Is there a bond in the 4dδ state of BHe⁶⁺?

An electron in ℝ³ has H = −½Δ − 5/r_A − 2/r_B in atomic units, with A and B fixed R apart. In ξ = (r_A+r_B)/R and η = (r_B−r_A)/R, the level that becomes 4d in the united atom, 4dδ, has axial angular momentum m = 2, one node in ξ and no node in η. With its energy E(R), does W = E + 10/R have a well, or dip under its limit at infinite R?

Bounds are rounded outwards (lower ones down, upper ones up), with distances after "good to" rounded up. The percentage and the limit on t come from the printed numbers, and are rounded down.

At large R, 4dδ becomes A's n = 4 parabolic state with n₁ = 1, n₂ = 0, at −25/32. There W ≈ −25/32 + 8/R + 12/(5R²) + 144/(25R³) (uncertified), which repels at long range through the charges 2 and 4 of the fragments.

With E = −2p²/R², 2r_Ar_B(H−E) is the sum of X = −∂(ξ²−1)∂ + 4/(ξ²−1) + p²(ξ²−1) − 7Rξ on ξ > 1 and Y = −∂(1−η²)∂ + 4/(1−η²) + p²(1−η²) − 3Rη on |η| < 1. X's second eigenvalue α and Y's lowest β grow with p and cancel at the level, so 4dδ lies above a trial energy exactly when α + β > 0 there. On Laguerre and Legendre series, X and Y are diagonal plus a sum of squares. Dropping the squares beyond a cut gives exact floors under α and β, and zeroing the coefficients beyond it gives ceilings. At R = 50, cuts at N Laguerre and L Legendre terms give:
N | L | W ≥ | W ≤ | above −25/32?
3 | 10 | −1.114 | −0.532 | undecided
3 | 12 | −0.908 | −0.581 | undecided
3 | 14 | −0.732 | −0.607 | yes
3 | 16 | −0.644 | −0.616 | yes
3 | 18 | −0.624 | −0.619 | yes
3 | 20 | −0.621 | −0.620 | yes

By the virial theorem the product RE falls as R grows, with slope −⟨−½Δ⟩. So a floor under E at R keeps W ≥ −25/32 inwards as far as (RE + 10)/(−25/32). From R = 60:
E(60) ≥ −0.814, so RW ≥ 60×(−0.814) + 10 = −38.84, good to 50.
E(50) ≥ −0.821, so RW ≥ 50×(−0.821) + 10 = −31.05, good to 40.
E(40) ≥ −0.83, so RW ≥ 40×(−0.83) + 10 = −23.2, good to 30.
E(30) ≥ −0.846, so RW ≥ 30×(−0.846) + 10 = −15.38, good to 20.
E(20) ≥ −0.875, so RW ≥ 20×(−0.875) + 10 = −7.5, good to 10.
E(10) ≥ −0.956, so RW ≥ 10×(−0.956) + 10 = 0.44, which isn't negative.
These 6 steps (40 ms) prove W ≥ −25/32 for all R ≤ 60. They exclude neither a well above −25/32 nor one beyond 60. The 8/R alone would allow steps of 8/(25/32) ≈ 10.2; the first is 10, and the shortest but the last 10.

At R = 50, E ≤ −0.8202 lies at least 0.0389 under −25/32, which is at least 19.4% of the repulsion 10/50. Multiplying both charges by t and dividing R by t multiplies E by t² and the repulsion by t³, so 4dδ would dip under its limit for t < 0.194.